Vibrational levels v = 0 to 7 of ¹²³Sb³⁴S

The ²Π state of ¹²³Sb³⁴S, not rotating and with electron spin ignored, is modelled in cm⁻¹ on the whole line by

H = −1.622 d²/dx² + V, V = 33190y² + 1500y³ − 1900y⁴ − 2700y⁵ + 4000y⁶, y = 1 − e⁻ˣ < 1.

Here x = 1.6(r − 2.24) for a bond length r in Å, and the reduced mass 26.613 u gives the kinetic coefficient K = 1.622. V was fitted to CCSD(T)/def2-TZVPP energies from 2.02 to 2.52 Å (rms error 1 cm⁻¹ about its unrounded minimum) and made to keep a single well outside that range; the rounded numbers define H.

Enclose the eigenvalues E₀ < … < E₇. Could a single Morse curve have these 8 levels? All claims are about this model, not about experiment.

Bounds, including derived ones and any figure marked "at least", are rounded outwards (lower ones down, upper ones up). Unless stated otherwise, widths and differences come from the printed numbers.

A lower bound on E₇ from a trial function needs one on E₈ first. The Morse curve M = 32900(y + 0.0023)² − 13 lies under V, since V − M ≈ 12.83 − 151.3y + 290y² + 1500y³ − 1900y⁴ − 2700y⁵ + 4000y⁶ is never negative for y ≤ 1 (Sturm's theorem). Its levels, 463.0747(v + ½) − 1.622(v + ½)² − 13, are lower bounds by the min–max principle: E₀ ≥ 218.1, E₁ ≥ 677.9, E₂ ≥ 1134.5, E₃ ≥ 1587.8, E₄ ≥ 2037.9, E₅ ≥ 2484.8, E₆ ≥ 2928.4, E₇ ≥ 3368.8 and E₈ ≥ 3805.9.

As trial functions take φ_v = exp(−(142.47 − v)x − 142.8e⁻ˣ) L_v^(284.94 − 2v)(285.6e⁻ˣ), with L a Laguerre polynomial. They are the eigenfunctions of a Morse curve close to 33076(y + 0.00119)², and their mean energies ε and variances σ² are rational. Kato's inequalities, ε − σ²/(β − ε) ≤ E_v ≤ ε + σ²/(ε − α) for E_(v−1) ≤ α < ε < β ≤ E_(v+1), pass each level's best bound so far to its neighbour. Going down, the first step is 3387.7653 − 65.874/(3805.9 − 3387.7653) for E₇. Going up from E₀ ≤ 231.597, the first step is 692.3134 + 32.23/460.7164 for E₁.

v | ε | σ² | lower | upper
0 | 231.5969 | 14.72 | 231.564 | 231.597
1 | 692.3134 | 32.23 | 692.242 | 692.384
2 | 1149.7405 | 33.23 | 1149.667 | 1149.814
3 | 1603.8849 | 27.65 | 1603.823 | 1603.946
4 | 2054.7532 | 23.18 | 2054.701 | 2054.805
5 | 2502.3519 | 25.59 | 2502.294 | 2502.410
6 | 2946.6872 | 38.95 | 2946.598 | 2946.775
7 | 3387.7653 | 65.874 | 3387.607 | 3387.915

Lehmann's method uses all functions at once: if (H − λ)(H − 3805.9) is negative on a j-dimensional space, at least j levels lie between λ and 3805.9, and as at most 8 lie below that, E_(8−j) > λ. Take exp(−(135.47 + k)x − 142.8e⁻ˣ) for k = 0, …, N − 1, which span φ₀ to φ₇ at N = 8. With Ritz values from above, the widths for some of the levels, in parts per million of the fundamental (460.7 cm⁻¹), are as follows. The first row is the table above, and the others are taken before rounding. Only the first row's time includes optimizing the exponents.

functions | E₀ | E₁ | E₃ | E₅ | E₆ | E₇ | time
one each | 72 | 310 | 270 | 250 | 380 | 670 | 900 ms
N = 8 | <0.001 | <0.001 | 0.34 | 32 | 69 | 260 | 9 ms
N = 12 | <0.001 | <0.001 | <0.001 | <0.001 | 0.042 | 1.9 | 20 ms
N = 16 | <0.001 | <0.001 | <0.001 | <0.001 | <0.001 | <0.001 | 20 ms

For v = 2, 3 and 4, ε is provably below E_v (by up to 0.0078), so the mean alone would have been a false upper bound. The best of these enclosures for ¹²³Sb³⁴S, rounded outwards, are:

v | E_v | E_v − 2E_(v−1) + E_(v−2)
0 | [231.56624, 231.56625] | –
1 | [692.30649, 692.30650] | –
2 | [1149.74565, 1149.74566] | [−3.30111, −3.30107]
3 | [1603.89265, 1603.89266] | [−3.29218, −3.29214]
4 | [2054.75607, 2054.75608] | [−3.28360, −3.28356]
5 | [2502.34416, 2502.34417] | [−3.27535, −3.27531]
6 | [2946.66484, 2946.66485] | [−3.26743, −3.26739]
7 | [3387.72568, 3387.72569] | [−3.25986, −3.25982]

A Morse spectrum has equal second differences, so these levels are not one. Extrapolating it from the lowest three gives 21E₂ − 35E₁ + 15E₀ for v = 7. That lies in [3387.42475, 3387.42546], and is too low by at least 0.30 cm⁻¹.

Gaps and ratios use the printed bounds unless stated. Intermediate decimals and uncertified values are each rounded from full precision.